Two-dimensional Ca¹⁸⁺, odd under reflection: a lower bound from the local energy, built term by term

Electrons 1 and 2 move in the xy plane around a fixed nucleus of charge 20. Their distances from it are a and b, and from each other u, and ∇ acts on the coordinates of both. E is the lowest level with orbital angular momentum 0 whose spatial wave function is odd under y → −y. In units of 1/20 bohr and 400 hartree
  H = −∇²/2 + V, with V = −1/a − 1/b + 1/(20u).
A large variational calculation gives E ≈ −0.430302 (computed), and the continuum for this symmetry starts at −2/9 (the symmetry rules out s orbitals). The task is to prove a lower bound without a basis set.

The configurations are |a − b| ≤ u ≤ a + b. The cosines of the triangle's angles at 1, 2 and the nucleus are c₁ = (a² + u² − b²)/(2au), c₂ = (b² + u² − a²)/(2bu) and c = (a² + b² − u²)/(2ab). The Cartesian coordinates x₁, y₁, x₂, y₂ are measured from the nucleus. The lowest state is unique and has no nodes beyond those that its symmetry forces, so it is χ times a function of a, b and u that is symmetric in a and b, where χ = x₁y₂ − y₁x₂. As ∇²χ = 0, ∇²(χf) = χΔf, where Δf = ∇²f + 2∇χ·∇f/χ. Then
  |∇a|² = 1, |∇b|² = 1, |∇u|² = 2, ∇a·∇b = 0, ∇a·∇u = c₁, ∇b·∇u = c₂, Δa = 3/a, Δb = 3/b, Δu = 6/u.

The local energy of φ = χ exp(−S) is
  W = Hφ/φ = V + ΔS/2 − |∇S|²/2.
For any state ψ of this form, integration by parts gives ⟨ψ|H − W|ψ⟩ = ∫|∇ψ − ψ∇φ/φ|²/2 ≥ 0, so E ≥ inf W (Barta's inequality). Here S must be finite inside the region. It may have cusps, but no kink across a surface, which would add a delta function to W. W is concave in the coefficients of S, so optimizing them is a convex problem with one constraint for each configuration, and only a few constraints are active. Adding a multiple of f to S changes W at the rate Δf/2 − ∇S·∇f. It can raise the best bound by at most its coefficient times the sum of these rates, weighted by the active constraints' Lagrange multipliers. Limits are for ε → 0⁺. Where W diverges, the constraint is that its leading coefficient is not negative, and the rates are those of that coefficient. The rates use the printed coefficients. Multipliers and optimized values are only computed. The multipliers add up to 1, apart from those where W diverges, and negligible ones are left out. “Proved” means that W ≥ the bound, with its denominators cleared, was verified rigorously for all configurations by Bernstein subdivision. Proved bounds are rounded down, and the gaps and their percentages come from the bounds and E as printed.

Start with S = α(a + b) + βu, for which
  W = (3α − 2)/(2a) + (3α − 2)/(2b) + (60β + 1)/(20u) − α² − β² − αβc₁ − αβc₂.
With β = 0 and α = 0.667, E ≥ −0.4449 is proved, which leaves a gap of 0.015 to the computed E.
At the optimum, the active constraints are:
  (1) a = 1/ε + 2, b = 2, u = 1/ε (electron 1 far away, in line on the same side of the nucleus): W → −α² − β² + 3α/4 − 1/2, multiplier 1
  (2) a = 2 + ε, b = ε, u = 2 (electron 2 at the nucleus, in line on the same side of the nucleus): εW → 3α/2 − 1, multiplier 0.39
Constraint (1) lies on a = 1/ε + b, u = 1/ε, where
  W → (3α − 2)/(2b) − (α + β)²/2 − (α − β)²/2.

Each new term comes from a scan of simple ones, with constants sized from the variational wave function. Every candidate in turn is added, with all the coefficients roughly optimized, and one is picked by how much of the gap it closes, with a penalty for a long Δf. The other candidates shown are sampled afterwards, favouring those that gain, but leaving out any that beat it or nearly tie. Pairs of the candidates shown are tried too, though some may be skipped. A pair is kept only if it looks clearly better than those tried that include the term picked and have no tiny coefficient. The search also tries dropping a term that it added earlier, or changing any constant in it. These tries are reported only when they are adopted.

Round 1. About 120 candidates are tried for a term γf, including these:
  f = abu/(30 + a + b + u)².
  f = ln(10 + a² + u²) + ln(10 + b² + u²), Δf = 24/(10 + a² + u²) − 4a²/(10 + a² + u²)² − 8u²/(10 + a² + u²)² − 8auc₁/(10 + a² + u²)² + 24/(10 + b² + u²) − 4b²/(10 + b² + u²)² − 8u²/(10 + b² + u²)² − 8buc₂/(10 + b² + u²)².
  f = a²/(10 + a) + b²/(10 + b), Δf = 8/(10 + a) − 7a/(10 + a)² + 2a²/(10 + a)³ + 8/(10 + b) − 7b/(10 + b)² + 2b²/(10 + b)³.
  f = ab/(a + b), Δf = 3a/(b(a + b)) + 3b/(a(a + b)) − 5a/(a + b)² − 5b/(a + b)² + 4ab/(a + b)³.
The rates are left out, because not all their weighted sums are reliable.
With all the coefficients optimized again:
  f | best γ | bound
  abu/(30 + a + b + u)² | no gain (meaning under about 1% of what is left to gain)
  ln(10 + a² + u²) + ln(10 + b² + u²) | no gain
  a²/(10 + a) + b²/(10 + b) | −0.035 | −0.4344
  ab/(a + b) | 0.010 | −0.4381
Keep a²/(10 + a) + b²/(10 + b), so that S = α(a + b) + βu + γ(a²/(10 + a) + b²/(10 + b)).
With γ = −0.035, β = −0.0043 and α = 0.674, E ≥ −0.4344 is proved, which leaves a gap of 0.0041.
At the optimum, the active constraints are:
  (1) a = 6.79, b = 1.35, u = 5.44 (in line on the same side of the nucleus): multiplier 0.54
  (2) a = 2.3, b = 2.3, u = 4.6 (in line on opposite sides of the nucleus): multiplier 0.46
Constraint (2) lies on a = 0.5u, b = 0.5u, where
  W = (120α + 60β − 79)/(20u) + 8γ/(10 + 0.5u) − 7γu/(2(10 + 0.5u)²) + γu²/(2(10 + 0.5u)³) − (α + β + γu/(10 + 0.5u) − 0.25γu²/(10 + 0.5u)²)².

Round 2. About 120 candidates are tried for a term δf, including these:
  f = (a − b)²/(2 + u), Δf = 6(a − b)/(a(2 + u)) − 6(a − b)/(b(2 + u)) + 4/(2 + u) − 6(a − b)²/(u(2 + u)²) + 4(a − b)(c₂ − c₁)/(2 + u)² + 4(a − b)²/(2 + u)³.
  f = a²/(10 + a + b + u) + b²/(10 + a + b + u).
  f = ab/(a + b).
  f = ab/(20 + a + b)², Δf = 3a/(b(20 + a + b)²) + 3b/(a(20 + a + b)²) − 10a/(20 + a + b)³ − 10b/(20 + a + b)³ + 12ab/(20 + a + b)⁴.
  f = (a − u)/(10 + a + u) + (b − u)/(10 + b + u).
With all the coefficients optimized again:
  f | rates at (1), (2) | weighted sum | best δ | bound
  (a − b)²/(2 + u) | −1.6, 0.30 | −0.73 | −0.0042 | −0.4321
  a²/(10 + a + b + u) + b²/(10 + a + b + u) | −0.20, 0.083 | −0.070 | −0.032 | −0.4324
  ab/(a + b) | 0.21, −0.11 | 0.063 | 0.012 | −0.4339
  ab/(20 + a + b)² | 0.0024, −0.00057 | 0.0010 | 1.2 | −0.4336
  (a − u)/(10 + a + u) + (b − u)/(10 + b + u) | −0.033, 0.069 | 0.014 | 0.066 | −0.4336
Keep (a − b)²/(2 + u), so that S = α(a + b) + βu + γ(a²/(10 + a) + b²/(10 + b)) + δ(a − b)²/(2 + u).
With δ = −0.004, γ = −0.015, β = −0.007 and α = 0.667, E ≥ −0.43212 is proved, which leaves a gap of 0.0018.
At the optimum, the active constraints are:
  (1) a = 2.32, b = 2.32, u = 3.53 (99° apart as seen from the nucleus): multiplier 0.72
  (2) a = 8.62, b = 2.13, u = 6.73 (24° apart as seen from the nucleus): multiplier 0.28
  (3) a = ε + ε², b = ε², u = ε (both at the nucleus, in line on the same side of the nucleus): ε²W → 3α/2 − 1, multiplier 0.093
Constraint (1) lies on a = b, where
  W = −β²(4b² − u²)/(4b²) + (3α − 2)/b + (60β + 1)/(20u) + 8γ/(10 + b) − 7γb/(10 + b)² + 2γb²/(10 + b)³ + 2δ/(2 + u) − (α + 0.5βu/b + 2γb/(10 + b) − γb²/(10 + b)²)².

Round 3. About 120 candidates are tried for a term ηf, including these:
  f = ab/(2 + a + b), Δf = 3a/(b(2 + a + b)) + 3b/(a(2 + a + b)) − 5a/(2 + a + b)² − 5b/(2 + a + b)² + 4ab/(2 + a + b)³.
  f = u²/(5 + u), Δf = 16/(5 + u) − 14u/(5 + u)² + 4u²/(5 + u)³.
  f = au/(a + u) + bu/(b + u).
  f = ln(100 + a² + u²) + ln(100 + b² + u²), Δf = 24/(100 + a² + u²) − 4a²/(100 + a² + u²)² − 8u²/(100 + a² + u²)² − 8auc₁/(100 + a² + u²)² + 24/(100 + b² + u²) − 4b²/(100 + b² + u²)² − 8u²/(100 + b² + u²)² − 8buc₂/(100 + b² + u²)².
  f = ln(2 + (a − b)²), Δf = 6(a − b)/(a(2 + (a − b)²)) − 6(a − b)/(b(2 + (a − b)²)) + 4/(2 + (a − b)²) − 8(a − b)²/(2 + (a − b)²)².
With all the coefficients optimized again:
  f | rates at (1), (2), (3) | weighted sum | best η | bound
  ab/(2 + a + b) | −0.073, −0.056, 0 | −0.068 | −0.013 | −0.43142
  u²/(5 + u) | −0.013, 0.34, 0 | 0.086 | 0.012 | −0.43116
  au/(a + u) + bu/(b + u) | −0.16, −0.065, 1.5 | 0.0061 | no gain
  ln(100 + a² + u²) + ln(100 + b² + u²) | 0.021, 0.037, 0 | 0.025 | 0.042 | −0.43120
  ln(2 + (a − b)²) | 1, −0.19, 0 | 0.67 | 0.000089 | −0.43203
Keep u²/(5 + u), so that S = α(a + b) + βu + γ(a²/(10 + a) + b²/(10 + b)) + δ(a − b)²/(2 + u) + ηu²/(5 + u).
With η = 0.0123, δ = −0.0043, γ = −0.0155, β = −0.016 and α = 0.6667, E ≥ −0.43117 is proved, which leaves a gap of 0.00087.
At the optimum, the active constraints are:
  (1) a = 5.12, b = 1.91, u = 4.73 (67° apart as seen from the nucleus): multiplier 0.54
  (2) a = 2.5, b = 2.5, u = 4.2 (114° apart as seen from the nucleus): multiplier 0.43
  (3) a = 1.4, b = 0.7, u = 0.7 (in line on the same side of the nucleus): multiplier 0.03
  (4) a = ε + ε², b = ε², u = ε (both at the nucleus, in line on the same side of the nucleus): ε²W → 3α/2 − 1, multiplier 0.076

Round 4. About 110 candidates are tried for a term ζf, including these:
  f = 1/(5 + a + b), Δf = −3/(a(5 + a + b)²) − 3/(b(5 + a + b)²) + 4/(5 + a + b)³.
  f = ln(2 + (a − b)²).
  f = u²/(5 + a + b), Δf = 16/(5 + a + b) − 3u²/(a(5 + a + b)²) − 3u²/(b(5 + a + b)²) − 4u(c₁ + c₂)/(5 + a + b)² + 4u²/(5 + a + b)³.
  f = ln(2 + a + b), Δf = 3/(a(2 + a + b)) + 3/(b(2 + a + b)) − 2/(2 + a + b)².
  f = ln(5 + a + b), Δf = 3/(a(5 + a + b)) + 3/(b(5 + a + b)) − 2/(5 + a + b)².
With all the coefficients optimized again:
  f | rates at (1), (2), (3), (4) | weighted sum | best ζ | bound
  1/(5 + a + b) | 0.0028, 0.0031, −0.032, −0.06 | −0.0027 | −0.074 | −0.43102
  ln(2 + (a − b)²) | −0.36, 1, −0.097, 0 | 0.23 | no gain
  u²/(5 + a + b) | 0.21, −0.21, 1.1, 0 | 0.056 | 0.0012 | −0.43111
  ln(2 + a + b) | −0.038, −0.036, 0.40, 0.75 | 0.033 | 0.011 | −0.43100
  ln(5 + a + b) | −0.027, −0.021, 0.25, 0.3 | 0.0067 | 0.047 | −0.43093
Keep ln(5 + a + b), so that S = α(a + b) + βu + γ(a²/(10 + a) + b²/(10 + b)) + δ(a − b)²/(2 + u) + ηu²/(5 + u) + ζ ln(5 + a + b).
With ζ = 0.05, η = 0.012, δ = −0.0055, γ = −0.004, β = −0.0158 and α = 0.6572, E ≥ −0.43096 is proved, which leaves a gap of 0.00066.
At the optimum, the active constraints are:
  (1) a = 6.6, b = 1.8, u = 6.7 (85° apart as seen from the nucleus): multiplier 0.545
  (2) a = 1.8, b = 1.8, u = 2.35 (82° apart as seen from the nucleus): multiplier 0.42
  (3) a = 1/ε + 2.3, b = 2.3, u = 1/ε + 4.6 (electron 1 far away, in line on opposite sides of the nucleus): multiplier 0.03
  (4) a = 1.23, b = 0.55, u = 0.68 (in line on the same side of the nucleus): multiplier 0.005
Constraint (3) lies on a = 1/ε + 0.5ℓ, b = 0.5ℓ, u = 1/ε + ℓ for some ℓ, where
  W → (3α − 6δ − 2)/ℓ − (α + β + γ + δ + η)²/2 + 4γ/(10 + 0.5ℓ) − 7γℓ/(4(10 + 0.5ℓ)²) + γℓ²/(4(10 + 0.5ℓ)³) − (α + β − 3δ + η + γℓ/(10 + 0.5ℓ) − 0.25γℓ²/(10 + 0.5ℓ)²)²/2.

Round 5. The term a²/(10 + a) + b²/(10 + b) now adds little, as the others alone can reach −0.43095.
Drop it, so that S = α(a + b) + βu + δ(a − b)²/(2 + u) + ηu²/(5 + u) + ζ ln(5 + a + b).
With ζ = 0.06, η = 0.0105, δ = −0.0059, β = −0.015 and α = 0.6549, E ≥ −0.43098 is proved, which leaves a gap of 0.00068.
At the optimum, the active constraints are:
  (1) a = 1.85, b = 1.82, u = 2.41 (82° apart as seen from the nucleus): multiplier 0.51
  (2) a = 8.39, b = 1.93, u = 8.33 (82° apart as seen from the nucleus): multiplier 0.44
  (3) a = 111.3, b = 1.3, u = 112.6 (in line on opposite sides of the nucleus): multiplier 0.05

Round 6. About 110 candidates are tried for a term γf, including these:
  f = ab/(2 + a + b)², Δf = 3a/(b(2 + a + b)²) + 3b/(a(2 + a + b)²) − 10a/(2 + a + b)³ − 10b/(2 + a + b)³ + 12ab/(2 + a + b)⁴.
  f = au/(a + u) + bu/(b + u).
  f = ln(5 + a + b − u), Δf = 3/(a(5 + a + b − u)) + 3/(b(5 + a + b − u)) − 6/(u(5 + a + b − u)) − 2(2 − c₁ − c₂)/(5 + a + b − u)².
  f = ln(2 + (a − b)²).
  f = ab/(a + b).
With all the coefficients optimized again:
  f | rates at (1), (2), (3) | weighted sum | best γ | bound
  ab/(2 + a + b)² | −0.014, −0.00044, 0.0039 | −0.0071 | −0.036 | −0.43079
  au/(a + u) + bu/(b + u) | 0.076, −0.22, −0.012 | −0.059 | −0.00087 | −0.43092
  ln(5 + a + b − u) | −0.029, −0.024, 0.23 | −0.014 | −0.0073 | −0.43089
  ln(2 + (a − b)²) | 1.0, −0.21, −0.020 | 0.42 | 0.000074 | −0.43093
  ab/(a + b) | −0.055, −0.010, 0.47 | −0.0090 | no gain
Keep ab/(2 + a + b)², so that S = α(a + b) + βu + δ(a − b)²/(2 + u) + ηu²/(5 + u) + ζ ln(5 + a + b) + γab/(2 + a + b)².
With γ = −0.036, ζ = 0.074, η = 0.011, δ = −0.0066, β = −0.01546 and α = 0.65409, E ≥ −0.43082 is proved, which leaves a gap of 0.00052.

In all, S = 0.65409(a + b) − 0.01546u − 0.0066(a − b)²/(2 + u) + 0.011u²/(5 + u) + 0.074 ln(5 + a + b) − 0.036ab/(2 + a + b)²
gives E ≥ −0.43082. The gap is 3.5% of the first one, and 0.25% of the binding energy. Optimized, all the terms give −0.43079, and leaving out one that was added earlier would give:
  without (a − b)²/(2 + u): −0.4444
  without u²/(5 + u): −0.43149
  without ln(5 + a + b): −0.4444